Consistent marginals for the spin-1 Heisenberg chain with a field along x

Each site n ∈ ℤ has a spin Sₙ of length 1 (ħ = 1), and

H = Σₙ [Sₙ·Sₙ₊₁ − 0.5 Sˣₙ].

Bound the ground-state energy per site, e, by requiring a cluster's density matrix to look translation invariant.

Gaps and percentages come from the printed, rounded numbers.

On S₁S₂S₃, sharing each term equally among its copies gives

K = (1/2) (S₁·S₂ + S₂·S₃) − (1/6) (Sˣ₁ + Sˣ₂ + Sˣ₃),

whose translates add up to H. The lowest of the 27 levels of K is −5/3. So e ≥ −5/3 (bounds are verified and rounded outwards). Averaged over translations, the true state has the same reduced density matrix (marginal) on S₁S₂ and S₂S₃, and minimizing ⟨K⟩ under that condition raises the bound to −1.512. To see what matters, each row below requires one more operator to have the same mean on all its copies in the cluster. Each was picked for its gain and simplicity, from up to 13 tried at that step. Any last rows that gained almost nothing are left out.

operator | copies' means in the previous optimal density matrix | e ≥ | part of the full gain so far
Sˣₙ | 0.75, −0.50, 0.75 | −1.523 | 93%
Sˣₙ(Sˣₙ₊₁)² | 0.042, −0.026 | −1.520 | 95%

The multipliers of these conditions add terms that cancel between translates. Rounded, they give the certificate

K′ = 0.5 S₁·S₂ + 0.5 S₂·S₃ − 0.15 Sˣ₁ − 0.25 Sˣ₂ − 0.1 Sˣ₃ + 0.05 Sˣ₁(Sˣ₂)² − 0.05 Sˣ₂(Sˣ₃)².

The lowest of the 27 levels of K′ is −1.5238. So e ≥ −1.524. The last row's −1.520 uses the multipliers before rounding, and the full −1.512 uses all the conditions, in separate certificates.

On S₁…S₄, equal shares give −1.5486, and equal marginals on S₁S₂S₃ and S₂S₃S₄ give −1.50001.

operator | copies' means in the previous optimal density matrix | e ≥ | part of the full gain so far
Sₙ·Sₙ₊₁ | −1.75, −1.14, −1.75 | −1.5107 | 78%
Sˣₙ(Sˣₙ₊₁)² | 0.19, 0.01, −0.17 | −1.5009 | 98%

Rounded, the multipliers of these conditions give

K″ = 0.25 S₁·S₂ + 0.5 S₂·S₃ + 0.25 S₃·S₄ − 0.1 Sˣ₁ − 0.15 Sˣ₂ − 0.15 Sˣ₃ − 0.1 Sˣ₄ + 0.05 Sˣ₁(Sˣ₂)² − 0.05 Sˣ₃(Sˣ₄)².

The lowest of the 81 levels of K″ is −1.5036. So e ≥ −1.5036. The last row's −1.5009 uses the multipliers before rounding, and the full −1.50001 uses all the conditions, in separate certificates.

Matrix-product states of bond dimension χ give e ≤ −1.364 (χ = 2), −1.388 (χ = 4) and −1.403 (χ = 8 to 32). The best product state found has −1.031, so the correlation energy is about 0.372. The table's three lower bounds impose no condition, equal means for the terms of H, and equal marginals. The gap from the third to −1.403 is given relative to the correlation energy.

cluster | states | no condition | terms of H | marginals | gap | time
S₁S₂ | 9 | −2 | −2 | −2 | 160% | 0.01 s
S₁S₂S₃ | 27 | −5/3 | −1.523 | −1.512 | 29% | 0.01 s
S₁…S₄ | 81 | −1.5486 | −1.502 | −1.50001 | 26% | 0.08 s

Hence −1.50001 ≤ e ≤ −1.403. The lower bound comes from the marginals on S₁…S₄, by a separate certificate that is not printed. On S₁…S₄, operators outside H close 2% of the gap left at −1.502.

uncertified mean | optimum on 3 spins | on 4 | trial state
Sₙ·Sₙ₊₁ | −1.486 | −1.500 | −1.383
Sˣₙ | 0.051 | 0.000 | 0.041
Sˣₙ(Sˣₙ₊₁)² | 0.016 | 0.000 | 0.011

The optimum has entropy 1.56 bits on S₁S₂S₃ but 1.87 on S₁S₂, a drop that no translation-invariant state can have. On S₁…S₄ the drop is 1.6 bits.

With coefficient g on O = Sˣₙ, equal marginals within S₁…S₄ and freshly optimized trial states with χ ≤ 16 give:

g | e ≥ | e ≤ | product state | gap | ⟨O⟩ at the optimum | in the trial state
−0.25 | −1.501 | −1.401 | −1.008 | 25% | 0.000 | 0.000
−0.5 | −1.50001 | −1.403 | −1.031 | 26% | 0.000 | 0.041
−0.75 | −1.501 | −1.421 | −1.070 | 23% | 0.000 | 0.100
−1 | −1.514 | −1.453 | −1.125 | 19% | 0.153 | 0.154
−1.5 | −1.626 | −1.557 | −1.281 | 25% | 0.250 | 0.264